Delsarte–Yudin and Cohn–Woo three-point bounds for 37 particles on the sphere S¹⁰ with the softened repulsion 1/(r² + 0.5)³

N = 37 classical particles lie on the unit sphere in ℝ¹¹, and r is the chord between two. The energy E sums 1/(r² + 0.5)³ over all 666 pairs, and E₀ is its minimum.

Bounds are rounded outwards (lower ones down, upper ones up). The percentages that pairs and triples leave or close come from the printed bounds.

With t = x·y = 1 − r²/2, a pair has f(t) = 1/(2.5 − 2t)³. The zonal polynomials of S¹⁰ are P₁ = t, P₂ = (11t² − 1)/10, P₃ = (13t³ − 3t)/10, P₄ = (65t⁴ − 26t² + 1)/40, … By the addition theorem, each structure factor S_k = 1 + (2/37) Σ_pairs P_k(t) is a sum of squares. For h = Σ c_k P_k,
E = 684.5 c₀ − 18.5 h(1) + Σ_pairs (f − h) + 18.5 Σ_(k≥1) c_k S_k,
so E₀ ≥ 684.5 c₀ − 18.5 h(1) if h ≤ f and c₁, c₂, … ≥ 0.

Where should h touch f? The uniform moments are ⟨t^j⟩ = 0, 1/11, 0, 3/143, … If S₁ to S_m vanished, a particle's 36 partners would have Σ t^j = 37⟨t^j⟩ − 1 = −1, 26/11, −1, −32/143, … up to j = m. Rule m, the Gauss or Radau quadrature for these sums, puts w partners at each root t of a polynomial. As f's derivatives are nonnegative, its Hermite interpolant there is an h ≤ f. Each has c_k ≥ 0, and proves E₀ ≥ 18.5 Σ w f. The last column is the rule's own 1 + Σ w P_(m+1)(t), which no real configuration can make negative. All entries are calculated from the unrounded t and w.
m | polynomial | t (w) | f(t) | lower bound | S_(m+1)
1 | 36t + 1 | −1/36 (36) | 0.05992 | 39.90 | −2.6
2 | (t + 1)(77t − 3) | −1 (2.31), 0.039 (33.69) | 0.01097, 0.07038 | 44.33 | −1.7
3 | 55t² + 22t − 3 | −0.507 (7.92), 0.107 (28.08) | 0.02303, 0.08381 | 46.916 | 1.2
At m = 4, the rule has a root outside (−1, 1). Rule 3 has S₅ = 1.6, S₆ = 0.81, S₇ = 0.80, S₈ = 1.1, S₉ = 1.1, and nothing negative up to k = 16, so by duality those degrees add nothing.

For an explicit h of degree 3, round the nodes to −0.5, −0.5, 0.1, 0.1 (doubled where h is tangent). Calculated unrounded and shown to 6 decimals, f's divided differences are
order 0: 0.023324, 0.023324, 0.08219, 0.08219
order 1: 0.039983, 0.09811, 0.214407
order 2: 0.096878, 0.193829
order 3: 0.161586
h = 0.023324 + 0.039983(t + 0.5) + 0.096878(t + 0.5)² + 0.161586(t + 0.5)²(t − 0.1)
= 0.063495 + 0.161099t + 0.242305t² + 0.161586t³
= 0.085523 + 0.198388 P₁ + 0.220278 P₂ + 0.124297 P₃.
Here f − h = (t + 0.5)²(t − 0.1)² f⁽⁴⁾(ξ)/24 ≥ 0, h(1) = 0.62849 and E₀ ≥ 46.91.

Could real particles follow rule 3? Call its shells A, B. The polynomials ℓ_a = Σ ℓ_ak P_k that are 1 on shell a and 0 on the others are 0.1748 − 1.6261 P₁, 0.8252 + 1.6261 P₁. Sums of their products would be uniform averages, so a pair in shell c, at t, would carry 37 Σ ℓ_ak ℓ_bk P_k(t)/n_k − ℓ_a(1)δ_bc − ℓ_b(1)δ_ac triangles with the other sides a and b, where n_k = 1, 11 counts harmonics. The table uses the unrounded t and ℓ.
ab on c | Gram determinant | count
AA on A | −0.034 | −0.481
AB on A | 0.529 | 7.399
BB on A | 0.708 | 20.683
AA on B | 0.529 | 2.086
AB on B | 0.708 | 5.832
BB on B | 0.968 | 21.25
The count is negative for AA on A. About one particle, each of its B partners would see others at azimuthal cosines −0.525 (×5.832), 0.097 (×21.25), so (from the unrounded values) their structure factors on S⁹ would start 0, 0, 0.23, 1.26, 1.49, 0.79.

For three distinct particles x, y, z let u = x·y, v = x·z, p = y·z − uv and q = (1 − u²)(1 − v²). The zonal polynomials of the azimuths about x become Q₀ = 1, Q₁ = p, Q₂ = (10p² − q)/9, Q₃ = (4p³ − pq)/3, Q₄ = (56p⁴ − 24p²q + q²)/33, Q₅ = (224p⁵ − 140p³q + 15pq²)/99, … Averaged over triples, M_k[i, j] = 35⟨u^i v^j Q_k⟩ + ⟨u^(i+j) (1 − u²)^k⟩ is positive semidefinite, by the same addition theorem, and the Gram determinant requires q ≥ p². A semidefinite program adds this up to total degree D, and interval arithmetic verifies its bound.
D | moments | nearest shells t (w) with w > 0.06, uncertified | lower bound | seconds
6 | 22 | −0.5 (7.8), −0.02 (2), 0.11 (26.2) | 46.972 | 0.1
8 | 40 | −0.57 (4.9), −0.33 (3.8), 0.11 (27), 0.42 (0.2) | 47.197 | 0.5
10 | 66 | −0.74 (0.4), −0.52 (6.2), −0.05 (8.1), 0.14 (21.1), 0.41 (0.1) | 47.272 | 0.3
12 | 101 | −0.81 (0.1), −0.54 (6.2), −0.29 (0.8), 0.01 (14), 0.17 (14.8) | 47.285 | 5.0
14 | 146 | −0.56 (4.8), −0.43 (2), −0.0001 (13.2), 0.16 (15.4), 0.25 (0.6) | 47.288 | 5.5
16 | 203 | …, −0.46 (2.3), −0.16 (0.7), 0.01 (14.3), 0.17 (14.2), 0.27 (0.2) | 47.292 | 19

The best of 1000 numerical descents has, numerically, 5 kinds of site (16 + 10 + 5 + 4 + 2), with t from −0.645 to 0.298. Its verified energy gives 47.292 ≤ E₀ ≤ 47.456. Random positions average 66.90, so the correlation energy (the amount that the upper bound saves) is 19.44. Pairs alone leave 2.8% of the correlation energy. Triples close 10.4% of that at D = 6, 52.0% at D = 8, 65.9% at D = 10, 68.3% at D = 12, 68.9% at D = 14 and 69.6% at D = 16, leaving 0.84%.

At D = 8 the gain over pairs (uncertified) falls to 44% without M₀, 26% without M₁ and 62% without M₂. It stays above 95% without any one of q ≥ p², M₃ and M₄. At D = 16, S₁ to S₅ are 0, 0.0050, 0.0073, 1.4, 1.4 in the relaxed optimum (where 0 means under 10⁻⁴) and 5.1×10⁻⁸, 0.0076, 0.0053, 1.4, 1.3 in the trial. On the trial, the certificate's slack comes from penalized triangles (51%), M₂ (23%), M₃ (22%) and smaller terms (4%). No pair's slack can exceed the gap, so interval bounds on it show that a ground state has every r ≥ 0.22.